Deep tunnelling of CD₃ in 3-chloro-4-methylpyridine

The CD₃ group of 3-chloro-4-methylpyridine (SMILES Cc1ccncc1Cl) turns about its C–C bond. In cm⁻¹, on 2π-periodic functions,

H = −2.7 d²/dφ² + V, V = 432(1 − cos 3φ)/2 + 3(1 − cos 6φ)/2.

V was fitted to MP2/def2-TZVP energies along a relaxed scan, and F = 2.7 comes from the reduced moment of inertia; the rounded numbers define H.

The ground state, of energy E₀, has period 2π/3. The lowest level whose state gains a phase exp(2πi/3) over that angle lies higher by δ. Bound δ without subtracting two energies. All claims are about this model, not about experiment.

Bounds on E₀, δ and the integrals M and R are rounded outwards (lower ones down, upper ones up), but the tabulated q± and ψ± to the nearest. Ratios, percentages and bounds on δ come from the printed numbers.

Put θ = 3φ, let ψ be the ground state, and write M = ∫ψ² dθ and R = ∫ψ⁻² dθ over one period. Write the other state as fψ, with f(θ + 2π) = exp(2πi/3)f(θ). Then δ = min 24.3∫ψ²|f′|²/∫ψ²|f|². Over any period f changes by √3|f|, so by Cauchy–Schwarz 3|f|² ≤ R∫ψ²|f′|², and δ ≥ 72.9/(MR). Since 4·3 < 432, V rises all the way from θ = 0 to π, and ψ falls. Now try f = 1 + (exp(2πi/3) − 1)t, with t(θ) = R⁻¹∫₀^θ ψ⁻². It has |f|² = 1 − 3t(1 − t), and ψ²t ≤ θ/R up to π, so ∫ψ²|f|² ≥ M − 3π²/R and δ ≤ 72.9/(MR − 3π²).

A rough E₀ is enough. With c = cos θ, exp(2c) has local energy 121.8 − 167.4c + 94.2c² ≥ 47.4, which is Barta's lower bound. The state cos^8(θ/2) has ⟨c⟩ = 8/9 and energy 24.3·8²/60 + 432/18 + 3·17/(9·10) ≈ 25.92 + 24.00 + 0.57. So 47.4 ≤ E₀ ≤ 50.5.

Start at the barrier top with ψ = 1, ψ′ = 0, and follow ψ″ = qψ, q = (V − E₀)/24.3, into the well. By Sturm's comparison a larger q makes ψ larger. On 8 steps of 22.5°, use q₊ = (max V − 47.4)/24.3 or q₋ = (min V − 50.5)/24.3, with values of ψ± at each step's end:

θ | V | q₋ | q₊ | ψ₋ | ψ₊
180° to 157.5° | 432.0 to 416.0 | 15.04 | 15.83 | 2.40 | 2.49
157.5° to 135° | 416.0 to 370.2 | 13.16 | 15.17 | 9.85 | 11.1
135° to 112.5° | 370.2 to 301.2 | 10.32 | 13.29 | 36.8 | 48.0
112.5° to 90° | 301.2 to 219.0 | 6.934 | 10.45 | 114 | 181
90° to 67.5° | 219.0 to 135.9 | 3.514 | 7.062 | 279 | 566
67.5° to 45° | 135.9 to 64.8 | 0.5870 | 3.642 | 518 | 1400
45° to 22.5° | 64.8 to 16.9 | −1.383 | 0.7146 | 713 | 2630
22.5° to 0° | 16.9 to 0.0 | −2.078 | −1.256 | held | 3690

The first entries are cosh(3.878π/8) and cosh(3.978π/8). ψ₋ is held constant from the step on which it would turn down, since the true ψ keeps rising. Integrating exactly, M ≤ 2∫ψ₊² ≤ 1.23×10⁷ and R ≤ 2∫ψ₋⁻² ≤ 0.518, which already proves δ ≥ 1.14×10⁻⁵ cm⁻¹. The table refines the steps, and its starred rows use 50.251 ≤ E₀ ≤ 50.252, from 11 plane waves and a Schur complement.

steps | M | R | δ | upper/lower | time
8 | [870000, 1.23×10⁷] | [0.503, 0.518] | [1.14×10⁻⁵, 0.000167] | 15 | 2 ms
20 | [1980000, 6130000] | [0.5039, 0.5093] | [2.33×10⁻⁵, 7.31×10⁻⁵] | 3.1 | 2 ms
100 | [2990000, 4160000] | [0.5047, 0.5074] | [3.45×10⁻⁵, 4.84×10⁻⁵] | 1.40 | 9 ms
500 | [3240000, 3840000] | [0.5049, 0.5072] | [3.74×10⁻⁵, 4.46×10⁻⁵] | 1.19 | 40 ms
2500 | [3290000, 3780000] | [0.5049, 0.5071] | [3.80×10⁻⁵, 4.39×10⁻⁵] | 1.16 | 200 ms
2500* | [3330000, 3358000] | [0.506871, 0.506896] | [4.282×10⁻⁵, 4.320×10⁻⁵] | 1.0089 | 200 ms
20000* | [3342300, 3345900] | [0.5068816, 0.5068852] | [4.2983×10⁻⁵, 4.3032×10⁻⁵] | 1.0011 | 1.4 s

At 2500 steps the rough E₀ accounts for 94% of ln(upper/lower). In the end E₀ is known to 0.001 cm⁻¹ and δ to 4.9×10⁻⁸, or 0.11% of itself; subtraction would need both levels to 10 digits (uncertified, it gives 4.3007×10⁻⁵). Half a tunnelling period of the CD₃ group in 3-chloro-4-methylpyridine is about 3.9×10⁻⁷ s. Mathieu's deep-well formula 145.8·√(2/π)·s^(3/4)·exp(−4√s), with s = 432/24.3 ≈ 17.7778 and the term 3(1 − cos 6φ)/2 ignored, gives 4.77×10⁻⁵, or 1.11 times the lower bound.

Gaps and ratios use the printed bounds unless stated. Intermediate decimals and uncertified values are each rounded from full precision. The final bounds are the row with 20000 steps, and the worked staircase is the first row.